A donor with 25 nuclei, in a field

An electron spin 1/2 has H = 200 Sᶻ + Σ A S·I (model values, MHz) with 1 × ²⁰⁹Bi (I = 9/2, A = 60), 2 × ²⁹Si (I = 1/2, A = 20), 2 × ²⁹Si (I = 1/2, A = 12), 4 × ²⁹Si (I = 1/2, A = 5), 4 × ²⁹Si (I = 1/2, A = 2) and 12 × ²⁹Si (I = 1/2, A = 1). Bound the lowest energy E at M = Sᶻ + Σ Iᶻ = −10, 0 and 5.

Bounds are rounded outwards (lower ones down, upper ones up), and the pieces' minima and the coefficients in Hψ/ψ are rounded down. Gains and percentages come from the printed bounds.

A star of bonds has no sign problem, so by Perron–Frobenius each group's total spin K is maximal in the lowest state, K = (9/2, 1, 1, 2, 2, 6). Give each a piece A S·K + βSᶻ − μm, with m = Sᶻ + Kᶻ. These sum to H − μM if Σβ = 200 + 5μ, and then E ≥ μM + the sum of their minima. Their lower Breit–Rabi levels are −A/4 − μm − ½√(A²(K+½)² + 2Aβm + β²), or AK/2 ± β/2 − μm in the stretched states m = ±(K+½). With μ = 0, β = (110, 45, 27, 12, 5, 1) gives E ≥ −211.787 − 35.924 − 21.554 − 12.208 − 4.973 − 3.933 = −290.379 at every M.

Barta's bound is E ≥ min Hψ/ψ for any ψ > 0, with the off-diagonal elements made negative. View a group as 2K qubits with n up, and take ψ = Π zⁿ. To the diagonal energy, flip-flops add −Σ|A|z(2K − n)/2 with the electron up, and −Σ|A|n/(2z) with it down.

M = −10. The basis state Sᶻ = −1/2, Kᶻ = (5/2, −1, −1, −2, −2, −6) gives E ≤ −(200 + 60×5/2 − 20×1 − 12×1 − 5×2 − 2×2 − 1×6)/2 = −149. With μ = −11 the minima are:
  A = 60, β = 120.3, at m = 0: −15 − ½√(300² + 120.3²) ≥ −176.611
  A = 20, β = 21.4, at m = −1/2: −5 − 5.5 − ½√(30² − 428 + 21.4²) ≥ −25.748
  A = 12, β = 12.7, at m = −1/2: −3 − 5.5 − ½√(18² − 152.4 + 12.7²) ≥ −17.623
  A = 5, β = 1.9, at m = −3/2: −1.25 − 16.5 − ½√(12.5² − 28.5 + 1.9²) ≥ −23.481
  A = 2, β = −6.6, at m = −5/2 (stretched): 2 + 3.3 − 27.5 ≥ −22.200
  A = 1, β = −4.7, at m = −13/2 (stretched): 3 + 2.35 − 71.5 ≥ −66.150
So E ≥ −176.611 − 25.748 − 17.623 − 23.481 − 22.200 − 66.150 + 110 = −221.813. With z = (1.05, 0.206, 0.114, 0.0447, 0.0174, 0.00862), Hψ/ψ is at least:
  electron up, Σn = 6: −350.557 + 61.5n₁ + 12.06n₂ + 6.684n₃ + 2.611n₄ + 1.017n₅ + 0.504n₆, least at (0, 0, 0, 0, 0, 6): −347.533
  electron down, Σn = 7: 61 − 58.572n₁ − 58.544n₂ − 58.632n₃ − 58.429n₄ − 58.472n₅ − 58.505n₆, least at (5, 0, 2, 0, 0, 0): −349.124
So E ≥ −349.124 by Barta. Diagonalizing 843 states certifies [−211.803, −211.802], with ⟨Kᶻ⟩ ≈ (1.80, −0.64, −0.89, −1.97, −2.00, −6.00).

M = 0. The basis state Sᶻ = −1/2, Kᶻ = (9/2, 1, 1, 2, −2, −6) gives E ≤ −(200 + 60×9/2 + 20×1 + 12×1 + 5×2 − 2×2 − 1×6)/2 = −251. With μ = −1.7 the minima are:
  A = 60, β = 93, at m = 4: −15 + 6.8 − ½√(300² + 44640 + 93²) ≥ −197.468
  A = 20, β = 42, at m = 1/2: −5 + 0.85 − ½√(30² + 840 + 42²) ≥ −33.748
  A = 12, β = 25, at m = 1/2: −3 + 0.85 − ½√(18² + 300 + 25²) ≥ −19.821
  A = 5, β = 16.5, at m = 1/2: −1.25 + 0.85 − ½√(12.5² + 82.5 + 16.5²) ≥ −11.703
  A = 2, β = 8, at m = −3/2: −0.5 − 2.55 − ½√(5² − 48 + 8²) ≥ −6.252
  A = 1, β = 7, at m = −13/2 (stretched): 3 − 3.5 − 11.05 ≥ −11.550
So E ≥ −197.468 − 33.748 − 19.821 − 11.703 − 6.252 − 11.550 = −280.542. With z = (1.4, 1.4, 1.4, 1.4, 1, 1), Hψ/ψ is at least:
  electron up, Σn = 16: −507.8 + 72n₁ + 24n₂ + 14.4n₃ + 6n₄ + 2n₅ + n₆, least at (0, 0, 0, 0, 4, 12): −487.8
  electron down, Σn = 17: 61 − 51.429n₁ − 17.143n₂ − 10.286n₃ − 4.286n₄ − 2n₅ − n₆, least at (9, 2, 2, 4, 0, 0): −473.863
So E ≥ −487.8 by Barta. Diagonalizing 4164 states certifies [−268.1655, −268.1654], with ⟨Kᶻ⟩ ≈ (4.47, 1.00, 1.00, 2.00, −2.00, −6.00).

M = 5. The basis state Sᶻ = −1/2, Kᶻ = (9/2, 1, 1, 2, 2, −5) gives E ≤ −(200 + 60×9/2 + 20×1 + 12×1 + 5×2 + 2×2 − 1×5)/2 = −255.5. With μ = −0.7 the minima are:
  A = 60, β = 96.5, at m = 4: −15 + 2.8 − ½√(300² + 46320 + 96.5²) ≥ −203.009
  A = 20, β = 43, at m = 1/2: −5 + 0.35 − ½√(30² + 860 + 43²) ≥ −34.688
  A = 12, β = 26, at m = 1/2: −3 + 0.35 − ½√(18² + 312 + 26²) ≥ −20.761
  A = 5, β = 11, at m = 3/2: −1.25 + 1.05 − ½√(12.5² + 165 + 11²) ≥ −10.715
  A = 2, β = 7, at m = 1/2: −0.5 + 0.35 − ½√(5² + 14 + 7²) ≥ −4.841
  A = 1, β = 13, at m = −9/2: −0.25 − 3.15 − ½√(6.5² − 117 + 13²) ≥ −8.255
So E ≥ −203.009 − 34.688 − 20.761 − 10.715 − 4.841 − 8.255 − 3.5 = −285.769. With z = (1.4, 1.4, 2.3, 6.8, 19, 38), Hψ/ψ is at least:
  electron up, Σn = 21: −866.6 + 72n₁ + 24n₂ + 19.8n₃ + 19.5n₄ + 20n₅ + 19.5n₆, least at (0, 0, 2, 4, 3, 12): −455
  electron down, Σn = 22: 61 − 51.429n₁ − 17.143n₂ − 8.609n₃ − 2.868n₄ − 1.053n₅ − 0.514n₆, least at (9, 2, 2, 4, 4, 1): −469.563
So E ≥ −469.563 by Barta. Diagonalizing 2898 states certifies [−272.3730, −272.3729], with ⟨Kᶻ⟩ ≈ (4.47, 1.00, 1.00, 2.00, 2.00, −4.99).

Each bound's distance from the upper end of E's enclosure, relative to that end's gain below the basis state. The last two bounds optimize a log ψ that is quadratic in the n's:
M | gain | pieces | Barta | quadratic, lower | quadratic, upper
−10 | 62.802 | 16% | 219% | −212.34 (0.86%) | −211.794 (0.013%)
0 | 17.1654 | 72% | 1280% | −275.52 (43%) | −268.1620 (0.020%)
5 | 16.8729 | 79% | 1169% | −279.86 (44%) | −272.3703 (0.015%)